One electron on the bare nuclei of C₂H₈FNSi (SMILES CNC(F)[SiH3])

The 13 nuclei of C₂H₈FNSi are fixed by this idealized Z-matrix, in bohr and degrees:
C1
N2 C1 2.75
C3 N2 2.75 C1 110
F4 C3 2.55 N2 107 C1 65
Si5 C3 3.55 N2 112 C1 −175
H6 C1 2.05 N2 111 C3 60
H7 C1 2.05 N2 112 C3 −60
H8 C1 2.05 N2 109 C3 180
H9 N2 1.95 C1 108 H6 180
H10 C3 2.05 N2 111 C1 −50
H11 Si5 2.8 C3 111 N2 −175
H12 Si5 2.8 C3 111 N2 −55
H13 Si5 2.8 C3 112 N2 65
One nonrelativistic electron in ℝ³ has H = −½Δ − Σ Zᵢ/rᵢ in atomic units. We enclose the deepest levels of this ion, C₂H₈FNSi⁴⁹⁺.

Bounds are rounded outwards (lower ones down, upper ones up). Percentages come from the printed numbers.

Near a nucleus Z, the other 12 attract by Φ + U₁ + U₂ + …, where the multipole Uₗ has the angular mean square (Mₗrˡ)²/(2l+1), so M₁ is the field. Its 1s level should be near e = −Z²/2 − Φ. Distances are shown rounded, but all sums use them unrounded.
F4: Φ = 6/5.19 + 7/4.26 + 6/2.55 + 14/5.01 + 1/5.99 + 1/4.64 + 1/7.02 + 1/4.62 + 1/3.68 + 1/5.91 + 1/6.02 + 1/7.39 ≈ 9.426, so e ≈ −49.926. The fields, 0.92 from C3, 0.56 from Si5, 0.39 from N2, 0.22 from C1 and 8 more, combine to M₁ = 1.94; M₂ = 0.451 and M₃ = 0.138.
Si5: Φ = 6/7.72 + 7/5.24 + 6/3.55 + 9/5.01 + 1/8.27 + 1/8.41 + 1/9.17 + 1/5.64 + 1/4.70 + 3×1/2.8 ≈ 7.407, so e ≈ −105.407. The fields, 0.48 from C3, 0.36 from F4, 0.25 from N2, 0.13 from H11 and 8 more, combine to M₁ = 1.08; M₂ = 0.201 and M₃ = 0.076.

Cutting space into disjoint balls and their exterior, with Neumann conditions, lowers every level. For a nucleus alone in a ball of radius d, the slopes of hydrogen's regular s and p solutions at Zd give floors, in units of Z²: Si (d = 1) has its first two levels above −0.501×196 and −0.127×196; F (d = 1.1) has its first two levels above −0.501×81 and −0.142×81; N (d = 0.7) has no level under −0.508×49; C (d = 0.7) has no level under −0.522×36; H (d = 0.6) has no level under −2.557. In N2's ball the others attract by at most Σ Z/(distance − 0.7) ≈ 2×6/2.05 + 9/3.56 + 14/4.54 + 2×1/3.28 + 1/3.30 + 1/3.23 + 1/1.25 + 1/6.90 + 1/5.37 + 1/5.57, which rounds up to 14.0. The exterior's potential is harmonic, so it is lowest on some ball's surface. For each ball, here are that attraction, the floors under its first two levels, and the floor under the potential on its surface.
ball | others | first | second | surface
C1 | 12.2 | −31.0 | – | −20.8
N2 | 14.0 | −38.9 | – | −24.0
C3 | 17.2 | −36.0 | – | −25.8
F4 | 13.3 | −53.9 | −24.9 | −21.5
Si5 | 9.7 | −107.9 | −34.6 | −23.7
H10 (the worst H) | 15.4 | −18.0 | – | −17.1
So at most 2 levels lie under ρ = −38.9, set by N2's first level, and the ground energy is at least −107.9, against −1250 for the united atom. The balls tried give no ρ a full hartree above the 1s levels of C and N, so those aren't enclosed.

With that count, Temple's lower bound lies about σ²/(−38.9 − e) under the energy of a trial function with variance σ². A plain 1s has σ² ≈ M₁²/Z² + 9M₂²/2Z⁴ + 45M₃²/Z⁶. The factor 1 + Σ Uₗ(1/(lZ²) + r/((l+1)Z)), over l ≤ L, cancels those multipoles and gains about 9M₁²/4Z⁴ + 15M₂²/2Z⁶ + 525M₃²/8Z⁸.
F4: σ² ≈ 1.94²/81 + 0.451²/1458 + 0.138²/11810 ≈ 0.047, and with every remainder bounded it is at most 0.047, costing 0.047/11.0 = 0.0043. Polarizing gains 0.0013 + 2.9×10⁻⁶ + 2.9×10⁻⁸, and leaves σ² ≤ 0.00021, 1.5×10⁻⁵, 1.3×10⁻⁵ for L = 1, 2, 3.
Si5: σ² ≈ 1.08²/196 + 0.201²/8537 + 0.076²/167323 ≈ 0.0060, and with every remainder bounded it is at most 0.0061, costing 0.0061/66.5 = 9.2×10⁻⁵. Polarizing gains 6.8×10⁻⁵ + 4.0×10⁻⁸ + 2.6×10⁻¹⁰, and leaves σ² ≤ 5.4×10⁻⁶, 7.2×10⁻⁸, 3.5×10⁻⁸ for L = 1, 2, 3.

Lehmann's method treats the 2 functions together: if (H−λ)(H−ρ) is negative on the span of m of them, m levels lie between λ and ρ. Terms between sites are bounded by Cauchy–Schwarz. This and Ritz's upper bounds take 0.2 s of interval arithmetic. The table has each level's enclosure without polarization, its widths before rounding as L grows, and the best enclosure.
level | near | L=0 | widths at L=1, 2, 3 | best | width/Φ
1 | Si5 | [−105.407458, −105.407367] | 8×10⁻⁸, 1×10⁻⁹, 5×10⁻¹⁰ | [−105.407435997, −105.407435995] | 3×10⁻⁸%
2 | F4 | [−49.9300, −49.9257] | 2×10⁻⁵, 1×10⁻⁶, 1×10⁻⁶ | [−49.9270252, −49.9270241] | 1×10⁻⁵%

To more digits F4's e is in [−49.9257281, −49.9257280], so level 2 lies between 0.00129 and 0.00130 below it. The balls' −107.9 was 2.4% too low.